Building Bazley's bound for ¹A₁, ³A₁ and ³B₂ in Li₂H₂⁶⁺ (centred triangle, R = 1.25 bohr)

Two electrons move in the continuum around fixed nuclei: Li(2), H(1) and H(2) form an equilateral triangle, at a distance R from Li(1) at its centre, where R = 1.25. In atomic units Ĥ = h₁ + h₂ + 1/r₁₂, with h = −∇²/2 − 3/r_Li(1) − 3/r_Li(2) − 1/r_H(1) − 1/r_H(2). Energies omit the nuclear repulsion, 2·3/1.25 + 9/1.25 + 1/2.165 + 2·3/2.165 ≈ 15.233. The point group is C2v, with Li(1) at (0, 0, −0.31), Li(2) at (0, 0, 0.94), H(1) at (0, 1.08, −0.94) and H(2) at (0, −1.08, −0.94). In each of the sectors ¹A₁ (totally symmetric), ³A₁ and ³B₂ (transforming like y), the levels are E₀ ≤ E₁ ≤ …, with each multiplet counted once. Which configurations carry the lower bound on E₀?

Bounds are rounded outwards (lower ones down, upper ones up). Gaps and percentages come from the printed numbers.

The states of h below −1.63 are counted by the eigenvalues above 1 of its Birman–Schwinger kernel. Expanding that in 2024 Sturmians, with a bound on the rest, shows that eigenvalue number 28 is at most 0.979, so there are only 27: 12×a₁ + 6×b₂ + 6×b₁ + 3×a₂. Gaussian orbitals |i⟩ approximate those, and 2×b₁ + 3×a₁ + b₂ more, marked °, allow for correlation. Bounds on their residuals prove h ≥ Σ eᵢ|i⟩⟨i| − 1.63(1 − P), where P projects on all 33. These are the main ones used below, with their radius about the centre of charge, their mean inverse distance from each kind of centre (which shows where they sit) and their e:

orbital | √⟨r²⟩ | ⟨1/r_Li(1)⟩ | ⟨1/r_Li(2)⟩ | ⟨1/r_H(1)⟩ | e
1a₁ | 0.704 | 2.49 | 1.32 | 0.71 | −8.721
2a₁ | 0.989 | 1.46 | 2.57 | 0.57 | −7.495
1b₂ | 1.26 | 1.01 | 0.72 | 0.86 | −4.685
3a₁ | 1.5 | 1.05 | 0.59 | 0.94 | −4.205
4a₁ | 1.4 | 1.02 | 0.98 | 0.61 | −3.682
2b₂ | 1.6 | 0.71 | 0.83 | 0.74 | −3.482
5a₁ | 2.0 | 0.60 | 0.92 | 0.43 | −3.137
3b₂ | 2.3 | 0.64 | 0.50 | 0.53 | −2.541
7a₁ | 2.5 | 0.58 | 0.49 | 0.54 | −2.287
8a₁ | 2.6 | 0.59 | 0.48 | 0.49 | −2.179
13a₁° | 2.0 | 1.25 | 1.03 | 0.62 | −1.109
14a₁° | 1.8 | 2.31 | 1.43 | 0.63 | −0.799

Without repulsion a configuration has its bare energy, the sum of its e. A state with an electron outside P is only known to lie above −8.721 − 1.63 = −10.351, a ceiling on every bound from these orbitals. Bazley's projection restores part of the repulsion: by Cauchy–Schwarz, 1/r₁₂ is at least the operator that is (Q r₁₂ Q)⁻¹ on a set Q of configurations and 0 elsewhere, so that replacement lowers every level. A bound is set either by an eigenvalue of the matrix inside Q or by something left outside. Q starts from the lowest configuration. Each later step adds the lowest one outside if that holds the bound down, and otherwise the one that gains most at that step. The first few give a certificate: with their bare energies D on a diagonal and a rounded matrix M ≥ Q r₁₂ Q, completing squares in D + M⁻¹ − x leaves as many negative ones as there are eigenvalues below x. That is done with the exact M⁻¹ and shown rounded, without terms under 0.0005, and rounding M and x can leave it a little below the table's row for the same configurations. The conclusions use each table's last row, and not these short certificates.

¹A₁ has 15·16/2 (a₁⊗a₁) + 7·8/2 (b₂⊗b₂) + 8·9/2 (b₁⊗b₁) + 3·4/2 (a₂⊗a₂) = 190 configurations. From above, 256 correlated Gaussians give −16.0913, which leaves 1.3507 to recover from bare (1a₁)².

added to Q | its bare energy | bound set by | E₀ ≥ | recovered
(1a₁)² | −8.721 − 8.721 = −17.442 | Q's matrix | −16.322 | 82.9%
(2a₁)² | −7.495 − 7.495 = −14.990 | Q's matrix | −16.275 | 86.4%
1a₁ 3a₁ | −8.721 − 4.205 = −12.926 | Q's matrix | −16.247 | 88.5%
1a₁ 13a₁° | −8.721 − 1.109 = −9.830 | Q's matrix | −16.242 | 88.8%
1a₁ 7a₁ | −8.721 − 2.287 = −11.008 | Q's matrix | −16.235 | 89.4%
1a₁ 14a₁° | −8.721 − 0.799 = −9.520 | Q's matrix | −16.230 | 89.7%
1a₁ 8a₁ | −8.721 − 2.179 = −10.900 | Q's matrix | −16.223 | 90.2%
all 190 |  | Q's matrix | −16.172 | 94.0%

For the first three, with x = −16.249:

rows of M | rows of M⁻¹, to four decimals | diagonal of D + M⁻¹ − x
0.893  −0.250  −0.210 | 1.2360  0.2912  0.1476 | 0.0430
−0.250  1.000  0.121 | 0.2912  1.0783  −0.0456 | 2.3373
−0.210  0.121  1.520 | 0.1476  −0.0456  0.6819 | 4.0049

The quadratic form is about 4.005(v₃ + 0.037v₁ − 0.011v₂)² + 2.337(v₂ + 0.125v₁)² + 0.0009v₁². Outside Q nothing is below 1a₁ 2a₁ at −16.216, so E₀ ≥ −16.249, against the table's −16.247.

³A₁ has 15·14/2 (a₁⊗a₁) + 7·6/2 (b₂⊗b₂) + 8·7/2 (b₁⊗b₁) + 3·2/2 (a₂⊗a₂) = 157 configurations. From above, 256 correlated Gaussians give −15.3963, which leaves 0.8197 to recover from bare 1a₁ 2a₁.

added to Q | its bare energy | bound set by | E₀ ≥ | recovered
1a₁ 2a₁ | −8.721 − 7.495 = −16.216 | Q's matrix | −15.479 | 89.9%
2a₁ 3a₁ | −7.495 − 4.205 = −11.700 | Q's matrix | −15.466 | 91.5%
1a₁ 5a₁ | −8.721 − 3.137 = −11.858 | Q's matrix | −15.460 | 92.2%
2a₁ 4a₁ | −7.495 − 3.682 = −11.177 | Q's matrix | −15.456 | 92.7%
2a₁ 13a₁° | −7.495 − 1.109 = −8.604 | Q's matrix | −15.451 | 93.3%
2a₁ 7a₁ | −7.495 − 2.287 = −9.782 | Q's matrix | −15.445 | 94.1%
2a₁ 5a₁ | −7.495 − 3.137 = −10.632 | Q's matrix | −15.442 | 94.4%
all 157 |  | Q's matrix | −15.422 | 96.9%

For the first three, with x = −15.461:

rows of M | rows of M⁻¹, to four decimals | diagonal of D + M⁻¹ − x
1.357  −0.235  −0.159 | 0.7584  0.0876  0.0540 | 0.0034
−0.235  1.953  0.133 | 0.0876  0.5245  −0.0277 | 4.2855
−0.159  0.133  2.017 | 0.0540  −0.0277  0.5019 | 4.1049

The quadratic form is about 4.285(v₂ + 0.020v₁ − 0.006v₃)² + 4.105(v₃ + 0.013v₁)² + 0.0009v₁². Outside Q nothing is below 1a₁ 3a₁ at −12.926, so E₀ ≥ −15.461, against the table's −15.460.

³B₂ has 15·7 (a₁⊗b₂) + 8·3 (b₁⊗a₂) = 129 configurations. From above, 256 correlated Gaussians give −12.6051, which leaves 0.8009 to recover from bare 1a₁ 1b₂.

added to Q | its bare energy | bound set by | E₀ ≥ | recovered
1a₁ 1b₂ | −8.721 − 4.685 = −13.406 | Q's matrix | −12.698 | 88.4%
1a₁ 3b₂ | −8.721 − 2.541 = −11.262 | Q's matrix | −12.681 | 90.5%
1b₂ 3a₁ | −4.685 − 4.205 = −8.890 | Q's matrix | −12.672 | 91.6%
2a₁ 2b₂ | −7.495 − 3.482 = −10.977 | Q's matrix | −12.666 | 92.4%
1b₂ 4a₁ | −4.685 − 3.682 = −8.367 | Q's matrix | −12.663 | 92.8%
2a₁ 1b₂ | −7.495 − 4.685 = −12.180 | Q's matrix | −12.661 | 93.0%
3a₁ 3b₂ | −4.205 − 2.541 = −6.746 | Q's matrix | −12.659 | 93.3%
all 129 |  | Q's matrix | −12.646 | 94.9%

For the first three, with x = −12.674:

rows of M | rows of M⁻¹, to four decimals | diagonal of D + M⁻¹ − x
1.413  −0.317  −0.189 | 0.7401  0.1023  0.0707 | 0.0081
−0.317  2.266  0.039 | 0.1023  0.4556  0.0008 | 1.8676
−0.189  0.039  1.922 | 0.0707  0.0008  0.5272 | 4.3112

The quadratic form is about 4.311(v₃ + 0.016v₁)² + 1.868(v₂ + 0.055v₁)² + 0.0014v₁². Outside Q nothing is below 1a₁ 2b₂ at −12.203, so E₀ ≥ −12.674, against the table's −12.672.

Taking out of the full Q every configuration with an orbital of one symmetry lowers the bounds by:

orbitals | ¹A₁ | ³A₁ | ³B₂
a₁ | 1.270 (to bare (1a₁)²) | 0.794 (to bare 1a₁ 2a₁) | 0.760 (to bare 1a₁ 1b₂)
b₂ | 0.006 | 0.001 | 0.760 (to bare 1a₁ 1b₂)
b₁ | 0.013 | 0.002 | 0.002
a₂ | under 0.001 | under 0.001 | 0.002

The full bounds took 37 s. In the vector that attains each (uncertified), the slack comes from the projected repulsion and from replacing h by e. Those two parts reach from the unrounded bound up to that vector's own true energy, and so need not add up to the gap to the Gaussians' upper bound. That gap is also given relative to the ionization energy (the ion's ground energy, from a separate trial function, less this level's upper bound: −8.715 + 16.091 = 7.376 for ¹A₁, −8.715 + 15.396 = 6.681 for ³A₁, −8.715 + 12.605 = 3.890 for ³B₂).

sector | leading weights | true − projected repulsion | ⟨h₁ + h₂⟩ − bare | gap
¹A₁ | (1a₁)² 0.937, 1a₁ 2a₁ 0.036, (2a₁)² 0.021 | 1.2286 − 1.1482 = 0.0804 | 0.0140 | 0.0807 (1.1%)
³A₁ | 1a₁ 2a₁ 0.998, 2a₁ 3a₁ 0.00077, 1a₁ 5a₁ 0.00033 | 0.7943 − 0.7841 = 0.0102 | 0.0161 | 0.0257 (0.38%)
³B₂ | 1a₁ 1b₂ 0.990, 1a₁ 3b₂ 0.0033, 2a₁ 1b₂ 0.0030 | 0.7816 − 0.7421 = 0.0395 | 0.0085 | 0.0409 (1.1%)